Random pinning in a harmonic square lattice with diagonals: the zero-point energy

Atoms of mass 1 on the infinite square lattice with diagonals (both diagonals of every square are bonds) have one displacement x each. A site has 4 side bonds and 4 diagonal bonds. A bond costs ½K(x_i − x_j)², with K = 4 (side) and 1 (diagonal), and each site has a tether 4x². Independently, with probability 1/5, each tether has its stiffness multiplied by 9.
Bound the quantum ground-state energy per atom, e, with ħ = 1.

Bounds and ranges, including those in percent, are rounded outwards (lower ends down, upper ends up). Gaps and other percentages come from the printed bounds.

Let ξ = 1 or 9 be the factor on a tether's stiffness, so that ξ_k = ⟨ξᵏ⟩ = 2.6, 17, 146.6, 1313. With D the force-constant matrix in mass-weighted coordinates, e = ½ tr √D per atom. This is 2.611044 to 2.611045 if every ξ = 1, and 4.790834 to 4.790835 if every ξ = 9. It is jointly concave in the ξ's and, as a trace norm, jointly convex in their square roots. By Jensen's inequality, the uniform crystal with ξ = 2.6 gives e ≤ 3.176, and that with ξ = 1.96 = ⟨√ξ⟩² gives e ≥ 2.963. Raising one ξ lowers D^(−1/2), and with it the slope of e in any other, so e is also concave in the probability. Two pure domains thus give e ≥ 4/5 × 2.611044 + 1/5 × 4.790834 ≥ 3.047.

At most μ₀ = 1 mode per atom can have ω > 0. The moments μ_k = tr Dᵏ per atom are sums over closed walks on the atoms. Staying has the weight (20 + 8ξ)/m, and stepping along a bond −K/m. Using one tether j times brings a factor ξ_j:
μ₁ = 20 + 8ξ₁ = 40.8
μ₂ = 468 + 320ξ₁ + 64ξ₂ = 2388
μ₃ = 11696 + 11232ξ₁ + 3840ξ₂ + 512ξ₃ = 181238.4
μ₄ = 304036 + 374272ξ₁ + 171008ξ₂ + 8704ξ₁² + 40960ξ₃ + 4096ξ₄ = 15625902.24

Now 2e sums ω over the modes, and μ_k sums ω²ᵏ. By Hölder's inequality, e ≤ ½√(μ₀μ₁) ≤ 3.1938 and e ≥ ½√(μ₁³/μ₂) ≥ 2.6665. Polynomials that are nonnegative for ω ≥ 0 and have no odd power beyond ω, summed over the modes, do better:
(ω − 5)²(ω − 10)²(ω² + 30ω + 275) = ω⁶ − 300ω⁴ + 46875ω² − 337500ω + 687500 ≥ 0, so 675000e ≤ 687500μ₀ + 46875μ₁ − 300μ₂ + μ₃, or e ≤ 3.0591.
ω(ω − 5)²(ω − 10)²(11ω³ + 330ω² + 3475ω + 13500) = 11ω⁸ − 2850ω⁶ + 256875ω⁴ − 11562500ω² + 33750000ω ≥ 0, so 67500000e ≥ 11562500μ₁ − 256875μ₂ + 2850μ₃ − 11μ₄, or e ≥ 3.0070.

Such polynomials with n double roots need the moments up to μ_2n, and the best roots are Gauss nodes. The moments are exact, from an expansion in the fluctuations of ξ with the listed number of terms.
n | μ_2n/μ_(2n−1) | terms | e ≥ | e ≤ | gap/upper bound | seconds from n − 1 to n
2 | 86.2 | 42 | 3.021 | 3.058 | 1.2% | 0.002
3 | 92.5 | 170 | 3.0424 | 3.0507 | 0.27% | 0.003
4 | 93.5 | 642 | 3.04856 | 3.05011 | 0.051% | 0.006
5 | 93.9 | 2330 | 3.049664 | 3.049957 | 0.0096% | 0.02
6 | 94.1 | 8306 | 3.049861 | 3.049946 | 0.0028% | 0.06
8 | 94.5 | 100834 | 3.049935 | 3.049941 | 0.00020% | 0.7
In all, 3.049935 ≤ e ≤ 3.049941.

The random mixture lies 0.096% to 0.097% above two pure domains. At other probabilities, with n = 9:
probability | μ₁ | μ₂ | e ≥ | e ≤ | excess over domains
0.1 | 34.4 | 1620 | 2.830712 | 2.830714 | 0.059% to 0.060%
0.25 | 44 | 2772 | 3.159396 | 3.159398 | 0.107% to 0.108%
0.5 | 60 | 4692 | 3.705255 | 3.705256 | 0.116% to 0.117%
0.75 | 76 | 6612 | 4.248979 | 4.248980 | 0.072% to 0.073%
0.9 | 85.6 | 7764 | 4.574302 | 4.574303 | 0.031% to 0.032%